Bounds on the addition energy of a 12-site piece of the triangular lattice in the Hubbard model

The sites, with one orbital each, lie on a triangular grid:

     1
   2   3
 4   5   6   7   8
           9      10
            11  12

The 17 nearest-neighbour bonds are 1–2–3, 4–5–6–7–8, 11–12, 1–3, 2–4, 2–5, 3–5, 3–6, 6–9, 7–9, 8–10, 9–11 and 10–12. The Hamiltonian is H = −t Σ hᵢⱼ + U Σ nᵢ↑nᵢ↓, where hᵢⱼ = Σσ (c†ᵢσ cⱼσ + h.c.) hops along a bond. Here t = 1 and U = 12, so energies are in units of t.

E(N) is the lowest energy of this finite lattice model with N electrons and any spin. We bound Δ = E(11) + E(9) − 2E(10).

Bounds are rounded outwards (lower ones down, upper ones up). Differences and percentages come from the printed numbers.

The one-electron levels are −3.360, −2.283, −1.414, −1, −0.618, −0.155, 0.870, 1, 1.414, 1.618, 1.928 and 2, so 10 free electrons close a shell below a gap of 0.463. Site by site, the frontier orbitals are (0.60, 0, 0.37, −0.60, −0.37, 0, 0, 0, 0, 0, 0, 0) at −0.618 and (0.32, 0.35, −0.30, 0.32, −0.30, −0.42, 0.26, 0.20, 0.26, −0.23, 0.20, −0.23) at −0.155.

energy | N = 9 | N = 10 | N = 11 | second difference
free electrons | −16.732 | −17.350 | −17.505 | 0.463
least interaction energy | 0 | 0 | 0 | 0
best determinant found (upper bounds) | −6.653 | −5.526 | −4.146 | 0.253
Lanczos vector (upper bounds) | −9.239 | −7.977 | −5.889 | 0.826

The Lanczos vectors have spins 1/2, 0 and 1/2. To prove Δ > 0, lower bounds on E(9) and E(11) must add up to more than 2×(−7.977) = −15.954. For each N we minimize ⟨H⟩ over moments for which ⟨A†B⟩ is a positive semidefinite matrix and ⟨A†(Σnᵢ − N)⟩ = 0, averaging over the four permutations of the sites that preserve H, and verify the dual solution in interval arithmetic. For N = 9 and 11 every multiplet has a member with total Sᶻ = ½, so that is fixed too. Rung 0 draws A and B from 1, cᵢσ, nᵢ, nᵢ↑nᵢ↓, cᵢ↑cᵢ↓ and the spins Sᵢ, and each later rung adds a family, all together with adjoints, spin-rotated images and i ↔ j.

rung | added | most moments | seconds | E(9) ≥ | E(10) ≥ | E(11) ≥ | Δ ≥ | Δ ≤
0 | – | 396 | 0.3 | −16.733 | −17.351 | −17.490 | −18.269 | 19.574
1 | nᵢ↓cᵢ↑ on the 12 sites | 566 | 0.6 | −11.585 | −9.981 | −7.713 | −3.344 | 4.834
2 | Sᶻᵢcⱼ↑ + S⁻ᵢcⱼ↓ on the 17 bonds | 1477 | 5.2 | −10.293 | −8.940 | −6.854 | −1.193 | 2.752
3 | Sᶻᵢcₖ↑ + S⁻ᵢcₖ↓ on the 18 pairs i, k two bonds apart | 3152 | 34 | −10.067 | −8.651 | −6.559 | −0.672 | 2.174
4 | Sᵢ×Sⱼ on the 17 bonds | 3276 | 46 | −10.067 | −8.651 | −6.559 | −0.672 | 2.174

No rung decides the sign of Δ, which the trial states put at 0.826. The last brackets on the three energies are 0.828, 0.674 and 0.670 wide, which makes that on Δ 2.846 wide, or 345% of the trial states' |Δ|.

Rung 2 gives these bounds when it is told less about the sector.

rung 2 with | E(9) ≥ | E(10) ≥ | E(11) ≥ | Δ ≥ | Δ ≤
no condition on Sᶻ | −10.314 | −8.940 | −6.904 | −1.264 | 2.752
only ⟨Σnᵢ⟩ = N | −10.314 | −8.941 | −6.904 | −1.264 | 2.754

These are some of the last rung's uncertified moments, with the symmetry-averaged trial states' in brackets.

moment | N = 9 | N = 10 | N = 11
⟨n₁⟩ | 0.808 (0.869) | 0.862 (0.873) | 0.925 (0.948)
⟨n₂⟩ | 0.649 (0.631) | 0.742 (0.654) | 0.879 (0.915)
⟨n₃⟩ | 0.696 (0.775) | 0.780 (0.789) | 0.861 (0.809)
⟨n₆⟩ | 0.705 (0.674) | 0.771 (0.743) | 0.844 (0.790)
⟨n₇⟩ | 0.728 (0.704) | 0.806 (0.756) | 0.917 (0.914)
⟨n₈⟩ | 0.797 (0.767) | 0.888 (0.928) | 0.963 (0.984)
⟨n₁₀⟩ | 0.794 (0.732) | 0.907 (0.955) | 0.973 (0.993)
Σ⟨nᵢ↑nᵢ↓⟩ | 0.148 (0.163) | 0.193 (0.202) | 0.232 (0.222)

Around other electron numbers, rung 2 gives:

N | E(N) ≥ | E(N) ≤ | Δ ≥ | trial Δ | Δ ≤
6 | −11.403 | −10.826 | – | – | –
7 | −11.508 | −10.710 | −1.151 | 0.268 | 1.864
8 | −11.168 | −10.326 | −1.149 | 0.703 | 2.387
9 | −10.293 | −9.239 | −1.630 | 0.175 | 2.283
10 | −8.940 | −7.977 | −1.193 | 0.826 | 2.752
11 | −6.854 | −5.889 | −0.839 | 0.705 | 2.635
12 | −3.677 | −3.096 | 4.771 | 6.896 | 8.058
13 | 5.433 | 6.593 | −1.158 | 0.647 | 2.967
14 | 15.705 | 16.929 | – | – | –